Heat-bath dynamics of an Ising chain with second-neighbour coupling

Each site of an infinite chain has a spin + or −. A configuration's weight has a factor 2 for each pair of equal neighbours, 1/3 for each equal pair at distance 2 and 2 for each + spin. At rate 1 each site is redrawn given all the others. Bound the generator's gap Δ in equilibrium.

All bounds are rounded outwards (lower ones down, upper ones up), and net rates are rounded down. The percentage width comes from the printed bounds, as does the percentage after “at least”, which is rounded down.

Minus the generator is H = Σhᵢ, with projectors hᵢ = 1 − (conditional average over site i). In each context, with a dot for that site, the odds of +:− are
8:9 in ++·++
8:1 in ++·+− −+·++
2:9 in ++·−+ +−·++
2:1 in ++·−− +−·+− −+·−+ −−·++
1:18 in +−·−+
1:2 in +−·−− −−·−+
72:1 in −+·+−
18:1 in −+·−− −−·+−
9:2 in −−·−−

Path coupling gives Δ ≥ κ if a one-site difference between two copies always heals faster, by κ, than it spreads. It spreads to a neighbour at the difference of that neighbour's two flip rates. The worst contexts, one for each net rate:
context | healing rate | spreading rates at offsets −2,−1,1,2 | net
++−−·−−+− | 1 | 16/33, 1/3, 1/3, 16/57 | −271/627
++++·−−−− | 1 | 64/153, 2/9, 1/3, 16/33 | −0.459
++++·+−−+ | 1 | 64/153, 54/187, 1/3, 16/33 | −52/99
++−+·−−−− | 1 | 64/153, 1/3, 1/3, 16/33 | −0.570
++−−·−−++ | 1 | 16/33, 1/3, 1/3, 16/33 | −7/11
So it fails.

On 2 free sites (in parentheses) between fixed ones, the slowest blocks of H are
++(++,+−,−+,−−)++: [[198,−99,−99,0], [−88,241,0,−153], [−88,0,241,−153], [0,−34,−34,68]]/187, eigenvalues 0, 133/187, 241/187, 2
++(++,+−,−+,−−)+− (and 1 more with this spectrum): [[1078,−187,−891,0], [−1496,2873,0,−1377], [−792,0,1353,−561], [0,−306,−1122,1428]]/1683, characteristic polynomial x(x − 2)(187x² − 374x + 175), eigenvalues 0, 0.747, 1.25, 2
++(++,+−,−+,−−)−− (and 1 more with this spectrum): [[4,−3,−1,0], [−6,9,0,−3], [−8,0,14,−6], [0,−6,−3,9]]/9, characteristic polynomial x(x − 2)(27x² − 54x + 25), eigenvalues 0, (9 − √6)/9, (9 + √6)/9, 2
+−(++,+−,−+,−−)−+: [[2,−1,−1,0], [−2,4,0,−2], [−2,0,4,−2], [0,−1,−1,2]]/3, eigenvalues 0, 2/3, 4/3, 2
−+(++,+−,−+,−−)+−: [[2,−1,−1,0], [−8,11,0,−3], [−8,0,11,−3], [0,−6,−6,12]]/9, eigenvalues 0, 7/9, 11/9, 2

On 3 free sites, the slowest blocks of H are
++(+++,++−,+−+,+−−,−++,−+−,−−+,−−−)++: eigenvalues 0, 0.527, 0.822, 1.57, 1.63, …
++(+++,++−,+−+,+−−,−++,−+−,−−+,−−−)−+ (and 1 more with this spectrum): [[2455/1683,−9/11,−1/9,0,−9/17,0,0,0], [−2/11,62/99,0,−1/3,0,−1/9,0,0], [−8/9,0,4993/1881,−18/19,0,0,−9/11,0], [0,−2/3,−1/19,20/19,0,0,0,−1/3], [−8/17,0,0,0,58/51,−1/3,−1/3,0], [0,−8/9,0,0,−2/3,20/9,0,−2/3], [0,0,−2/11,0,−2/3,0,50/33,−2/3], [0,0,0,−2/3,0,−1/3,−1/3,4/3]], eigenvalues 0, 0.576, 0.793, 1.52, 1.71, …
+−(+++,++−,+−+,+−−,−++,−+−,−−+,−−−)−+: eigenvalues 0, 0.524, 0.894, 1.56, 1.71, …

A short certificate, checked exactly, is M = 0.5{h₁,h₂} + 0.5{h₂,h₃} + {h₁,h₃} + ΣᵢΣ_P aᵢ(P) Pᵢ ≥ 0, where h = ΣP, with one projector P for each context:
context | a₁, a₂, a₃ | 1 − Σa
++·++ | 0.4, 0.07, 0.39 | 0.14
++·+− | 0.55, 0.1, 0.21 | 0.14
++·−+ | 0.45, 0.07, 0.34 | 0.14
++·−− | 0.52, 0.02, 0.32 | 0.14
+−·++, −−·−− | 0.4, 0.05, 0.41 | 0.14
+−·+− | 0.57, 0.05, 0.24 | 0.14
+−·−+ | 0.5, −0.2, 0.56 | 0.14
+−·−− | 0.2, 0.2, 0.46 | 0.14
−+·++ | 0.2, 0.1, 0.56 | 0.14
−+·+− | 0, 0.8, 0.06 | 0.14
−+·−+ | 0.26, 0.03, 0.57 | 0.14
−+·−− | 0.45, 0, 0.41 | 0.14
−−·++ | 0.32, 0.02, 0.52 | 0.14
−−·+− | 0.42, 0, 0.44 | 0.14
−−·−+ | 0.5, 0.1, 0.26 | 0.14
The anticommutators have total weight 1 at each distance up to 2, as in H², and farther terms commute and have products ≥ 0. So the translates of M add up to at most H² − 0.14H, and Δ ≥ 0.14.

The transfer matrix on ++, +−, −+, −− is [[4,3,0,0], [0,0,2,6], [12,1,0,0], [0,0,6,2]]/3. From 81x⁴ − 162x³ + 54x² − 288x − 1024 = 0 its top eigenvalue is 2.795, with left vector (1, 0.4013, 0.3655, 0.3771) and right (1, 1.462, 1.605, 1.508). Unrounded, these give P(+++) = 0.174, P(++−) = 0.191, P(+−+) = 0.056, P(+−−) = 0.158, P(−++) = 0.191, P(−+−) = 0.023, P(−−+) = 0.158, P(−−−) = 0.049.

Upper bounds. A test function Σₓe^(ikx)uₓ gives Δ ≤ f/S, its Dirichlet form over its variance, per site. Below, [w] is 1 where the string w occurs and 0 elsewhere. For u = spin at k = π/2, f sums probability × rate × |change|² over one direction of each move that contributes: ++(−→+)++ 0.0445 × 8/17 × 4; ++(−→+)+− 0.00542 × 8/9 × 4; ++(−→+)−+ 0.107 × 2/11 × 4; ++(−→+)−− 0.0336 × 2/3 × 4; −+(−→+)++ 0.00542 × 8/9 × 4; −+(−→+)+− 0.000661 × 72/73 × 4; −+(−→+)−+ 0.0131 × 2/3 × 4; −+(−→+)−− 0.00409 × 18/19 × 4; +−(−→+)++ 0.107 × 2/11 × 4; +−(−→+)+− 0.0131 × 2/3 × 4; +−(−→+)−+ 0.0287 × 1/19 × 4; +−(−→+)−− 0.00898 × 1/3 × 4; −−(−→+)++ 0.0336 × 2/3 × 4; −−(−→+)+− 0.00409 × 18/19 × 4; −−(−→+)−+ 0.00898 × 1/3 × 4; −−(−→+)−− 0.00281 × 9/11 × 4. S is the Fourier sum of the covariances at all distances, and both come from unrounded values. The best few distinct bounds from each length of string, with k the best multiple of π/2 or π/3 for each u:
u | mean | covariance at distance 0, 1, … | k | S | f | Δ ≤
spin | 0.157 | 0.975, 0.119, −0.419 | π/2 | 2.30 | 0.600 | 0.261
[++] | 0.365 | 0.232, 0.0410, −0.0500 | π/2 | 0.3858 | 0.1714 | 0.445
[+−] | 0.214 | 0.168, −0.0458, −0.0397 | π/2 | 0.3288 | 0.1500 | 0.457
[++−] | 0.191 | 0.154, −0.0364, −0.0364 | π/2 | 0.301 | 0.150 | 0.499
[+−−] | 0.158 | 0.133, −0.0249, −0.0249 | π/2 | 0.236 | 0.125 | 0.530
[++−−] | 0.141 | 0.121, −0.0198, −0.0198, −0.0198 | π/2 | 0.206 | 0.111 | 0.539
Optimizing u on 3, 4, 5, 7, 9 sites (4, 8, 16, 64, 256 parameters, 0.5 s) gives Δ ≤ 0.2321, 0.2315, 0.2296, 0.2294, 0.2293 at k = 11π/24.

Lower bounds. Let εₘ be the least nonzero level of m consecutive terms with the worst fixed boundary. Terms more than 2 apart commute, so their products are ≥ 0, and ‖h‖ ≤ 1. Squaring the block and adding its translates, as Knabe did, then gives Δ ≥ (mεₘ − 2²)/(m − 2), which no length below makes positive. More flexibly, a semidefinite program makes Σᵢⱼhᵢhⱼ/(m − |i − j|) − γΣhᵢ/m + Y⊗1 − 1⊗Y ≥ 0 on the block, where Y acts on the excited states of m − 1 terms, within each class of strings that they connect. Over all translates Y cancels and only distant products are missing, so H² ≥ γH and Δ ≥ γ.
m | largest matrix | εₘ ≥ | that boundary | unknowns in Y | γ | seconds
3 | 8 | 0.5241 | +−…−+ | 96 | 0.173 | 0.08
4 | 16 | 0.4086 | ++…++ | 448 | 0.195 | 0.1
5 | 32 | 0.4063 | ++…++ | 1920 | 0.210 | 2
6 | 64 | 0.3364 | ++…++ | 7936 | 0.2229 | 71
7 | 128 | 0.3404 | ++…+− | – | not run | 0.2
8 | 256 | 0.3084 | ++…++ | – | not run | 0.8

What mattered at m = 5. Each version of that inequality is limited by a worst block state (uncertified), whose products at distance 0, 1, … add up to about the best γ, in units of its energy. With Y = 0 it has 24.2, 0.2, 51.2, 0.2, 24.2% of its energy on successive terms, whereas Y forces equal shares.
version | % of its energy in the leading contexts | products by distance | γ
Y = 0 | ++·++: 19, ++·−−: 18, −−·++: 18, ++·−+: 11, the rest: 34 | 1.0000, −0.0122, −0.9721, 0.0022, 0.0041 | 0.0219
no products beyond distance 2 | ++·++: 13, ++·−−: 12, −−·++: 12, ++·−+: 11, the rest: 52 | 1.000, −0.077, −0.733 | 0.189
full | ++·++: 14, ++·−−: 12, −−·++: 12, ++·−+: 11, the rest: 51 | 1.000, −0.075, −0.720, 0.002, 0.004 | 0.210

So 0.2229 ≤ Δ ≤ 0.2293, a width of 2.8% of the upper bound. The level ε₈ exceeds Δ by at least 34%.